Diffusion coefficient of a generalized exclusion process with up to 2 particles a site

Each site of an infinite chain holds 0 to 2 particles. Strings of adjacent sites change at these rates:
10 ⇌ 01: 1 both ways
11 ⇌ 02: 1/2 forward, 1 back
20 ⇌ 11: 1 forward, 1/2 back
21 ⇌ 12: 2 both ways
In equilibrium the sites are independent, and 0, 1, 2 have probabilities 2/5, 2/5, 1/5. Particles are conserved, so there is no gap: if nothing else is conserved, hydrodynamics predicts that a wave of small wave number k relaxes at the rate Dk². Bound the Green–Kubo coefficient D.

Bounds are rounded outwards (lower ones down, upper ones up). Percentages come from the printed bounds, and the one after “at least” is rounded down.

The density is 4/5, and the particle number's variance per site is χ = 14/25. By the Varadhan–Spohn formula, Dχ is the infimum of ΣPc(d + δG)². The sum is over the forward moves, of probability P, rate c and particle displacement d, and δG is the change in any weighted count G of local patterns. G = 0 gives Dχ ≤ (4/25) + (4/25)(1/2) + (2/25) + (2/25)(2) = 12/25, so D ≤ 6/7.

Upper bounds. Let N count a pattern, with * for any site. Scaling one count optimally removes b²/A, where b = ΣPc·d·δG and A = ΣPc·δG². For G = N(12) − N(21), the flux Pc splits by (d, δG) as (1, −1): 48/625, (1, 0): 144/625, (1, 1): 88/625, (1, 2): 4/125. The distinct gains from a pattern of up to 3 sites that contains no 0, alone or less its mirror image:
G | b | A | D ≤
N(12) | 8/125 | 108/625 | 0.8149
N(112) | 16/625 | 0.1083 | 0.8464
N(122) | 8/625 | 828/15625 | 0.8517
N(12) − N(21) | 16/125 | 216/625 | 0.7725
N(112) − N(211) | 32/625 | 0.1628 | 0.8284
N(122) − N(221) | 16/625 | 0.06502 | 0.8392
Together, N(12) − N(21) and N(1*2) − N(2*1) have A = [[216,−64], [−64,240]]/625 and b = (16/125, 0). The weights −A⁻¹b = (−150/373, −40/373) remove b·A⁻¹b, and give D ≤ 0.7653.

Lower bounds. Take other reversible rates a, of either sign, on the same moves, such that forward minus backward rates in a window equal h(window less its last site) − h(window less its first). Then ΣPa·δG = 0 for every G, and Cauchy–Schwarz gives Dχ ≥ (ΣPad)²/Σ(Pa²/c).
With each rule padded to 2 sites, take a = 1 for 10→01, 1 for 11→02, 2 for 20→11, 1 for 21→12. Then h = [1] + 2[2], where brackets test a pattern. So Dχ ≥ (14/25)²/(21/25), and D ≥ 2/3.
With each rule padded to 4 sites, take a = 8 for 0100→0010, 8 for 0101→0011, 6 for 0102→0012, 8 for 1100→1010, 8 for 1101→1011, 6 for 1102→1012, 6 for 2100→2010, 6 for 2101→2011, 4 for 2102→2012, 5 for 0110→0020, 7 for 0111→0021, 8 for 0112→0022, 4 for 1110→1020, 6 for 1111→1021, 7 for 1112→1022, 2 for 2110→2020, 4 for 2111→2021, 5 for 2112→2022, 10 for 0200→0110, 8 for 0201→0111, 4 for 0202→0112, 14 for 1200→1110, 12 for 1201→1111, 8 for 1202→1112, 16 for 2200→2110, 14 for 2201→2111, 10 for 2202→2112, 8 for 0210→0120, 12 for 0211→0121, 10 for 0212→0122, 12 for 1210→1120, 16 for 1211→1121, 14 for 1212→1122, 10 for 2210→2120, 14 for 2211→2121, 12 for 2212→2122. Then h = 8[*1*] − 2[*12] + 10[*2*] + 4[*21] + 6[*22] + 2[1*2] − 3[111] − 6[112] + 4[12*] − 6[122] + 2[2*1] + 6[2*2] − 2[21*] − 6[211] − 6[212] + 6[22*] − 6[221] − 12[222]. So Dχ ≥ (96/25)²/(21792/625), and D ≥ 0.7551.

Optimizing over all patterns, or all such rates, within a window:
sites | independent choices of a | D ≥ | D ≤ | seconds
2 | 2 | 0.6666 | 0.7725 | <0.01
3 | 2 | 0.6666 | 0.7649 | 0.01
4 | 8 | 0.7559 | 0.7640 | 0.1
5 | 16 | 0.7581 | 0.7639 | 0.9
6 | 54 | 0.7627 | – | 0.5

So 0.7627 ≤ D ≤ 0.7639, a width of 0.16% of the upper bound. The uncorrelated estimate G = 0 is too high by at least 12%. With the same rates at other densities (a on 5 sites, G on 4):
density | bound from G = 0 | D ≥ | D ≤
20/181 | 0.9146 | 0.9079 | 0.9082
8/25 | 0.8388 | 0.8025 | 0.8040
24/17 | 1.131 | 1.040 | 1.049
180/101 | 1.530 | 1.501 | 1.505